The saturation field of a Heisenberg magnet on an infinite decorated chain of three sites per cell

Site i has spin sᵢ and spin vector Sᵢ (ħ = 1). H is the sum of h over all shifts of the site numbers by multiples of 3. When −BΣᵢ Sᵢᶻ is added, the fully polarized state is a ground state exactly when B ≥ B*. Enclose B* for
  (a) h = 3S₁·S₂ + 2S₁·S₃ + 3S₁·S₄ + 3S₂·S₃ + 2S₂·S₄ + 3S₂·S₆, with all spins 1
  (b) h = S₁·S₂ + 2S₁·S₃ + S₁·S₄ + 2S₂·S₃ + S₂·S₄ + 2S₂·S₆, with spin 1 on sites 1 and 2; 2 on site 3
  (c) h = S₁·S₂ + S₁·S₃ + S₁·S₄ + S₂·S₃ + S₂·S₄ + S₂·S₆, with spin 2 on site 1; 3/2 on sites 2 and 3
  (d) h = 2S₁·S₂ + S₁·S₃ + S₁·S₄ + 2S₂·S₃ + 2S₂·S₄ + 2S₂·S₆, with all spins 1/2

Bounds are rounded outwards (lower ones down, upper ones up). Percentages come from the rounded numbers as printed.

(a) Put nᵢ = sᵢ − Sᵢᶻ ≥ 0 and let J be the couplings. Counted from the polarized state, the energy is Σ Jnᵢnⱼ + Σ (B − Σⱼ Jsⱼ)nᵢ plus the transverse exchange. With |A|² = A†A, that exchange is the cross part of W/2, where
  W = (1/4)|S₁⁺ + 4S₃⁺|² + |S₁⁺ + S₄⁺|² + 3|S₂⁺ + S₆⁺|² + (1/3)|S₁⁺ + 3S₂⁺ + 3S₃⁺|² + 2|S₁⁺ + S₂⁺ + S₄⁺|² + translates.
The rest of W is Σ κᵢSᵢ⁻Sᵢ⁺, and Sᵢ⁻Sᵢ⁺ = nᵢ(2sᵢ + 1 − nᵢ) ≤ 2sᵢnᵢ. Both W and Σ Jnᵢnⱼ are nonnegative and can be dropped. So no number of flips lowers the energy once B ≥ Σⱼ Jsⱼ + κᵢsᵢ at every site:
site | Σⱼ Jsⱼ | κᵢ | field
1 | 13 | 1/4 + 1 + 1 + 1/3 + 2 + 2 = 79/12 | 235/12
2 | 11 | 3 + 3 + 2 = 8 | 19
3 | 8 | 4 + 3 + 3 = 10 | 18
So B* ≤ 235/12.

One magnon, made by Σ uᵢSᵢ⁻, lowers the energy if B < Σ Jsᵢsⱼ(uᵢ − uⱼ)²/Σ sᵢuᵢ². With u = (6, −1, −1), changing sign from cell to cell,
  B* ≥ [5·7² + 3·12² + 2·5² + 3·2²]/[6² + 2·1²] = 739/38 ≥ 19.4473.

Hence 19.4473 ≤ B* ≤ 19.5834, a gap of 0.70% of the lower bound.

(b) Now
  W = |S₁⁺ + S₄⁺|² + |S₂⁺ + S₃⁺|² + |S₂⁺ + S₆⁺|² + |S₁⁺ + S₂⁺ + S₃⁺|² + |S₂⁺ + S₄⁺ + S₆⁺|² + translates.
It is enough that B reach these fields:
site | Σⱼ Jsⱼ | κᵢ | field
1 | 8 | 1 + 1 + 1 + 1 = 4 | 12
2 | 10 | 1 + 1 + 1 + 1 = 4 | 14
3 | 6 | 1 + 1 + 1 + 1 = 4 | 14
So B* ≤ 14.

With u = (0, 2, −1) in every cell,
  B* ≥ [2·2² + 4·1² + 8·3²]/[2² + 2·1²] = 14. The bounds meet, so B* = 14.

(c) Now
  W = (1/4)|S₁⁺ + 4S₃⁺|² + (1/6)|3S₂⁺ + 2S₃⁺|² + (1/6)|3S₂⁺ + 2S₆⁺|² + |S₁⁺ + S₂⁺ + S₄⁺|² + translates.
It is enough that B reach these fields:
site | Σⱼ Jsⱼ | κᵢ | field
1 | 17/2 | 1/4 + 1 + 1 = 9/4 | 13
2 | 7 | 3/2 + 3/2 + 1 = 4 | 13
3 | 5 | 4 + 2/3 + 2/3 = 16/3 | 13
So B* ≤ 13.

With u = (4, 0, −1), changing sign from cell to cell,
  B* ≥ [6·4² + 3·5² + 4·8² + (9/2)·1²]/[2·4² + (3/2)·1²] = 863/67 ≥ 12.8805.

Hence 12.8805 ≤ B* ≤ 13, a gap of 0.93% of the lower bound.

(d) Now
  W = (1/2)|2S₁⁺ + S₂⁺|² + |S₂⁺ + 2S₃⁺|² + (1/2)|S₂⁺ + 2S₆⁺|² + |S₁⁺ + S₂⁺ + S₄⁺|² + |S₂⁺ + S₄⁺ + S₆⁺|² + translates.
It is enough that B reach these fields:
site | Σⱼ Jsⱼ | κᵢ | field
1 | 7/2 | 2 + 1 + 1 + 1 = 5 | 6
2 | 4 | 1/2 + 1 + 1/2 + 1 + 1 = 4 | 6
3 | 5/2 | 4 + 2 + 1 = 7 | 6
So B* ≤ 6.

With u = (−1, 2, −1) in every cell,
  B* ≥ [2·3²]/[1² + (1/2)·2²] = 6. The bounds meet, so B* = 6.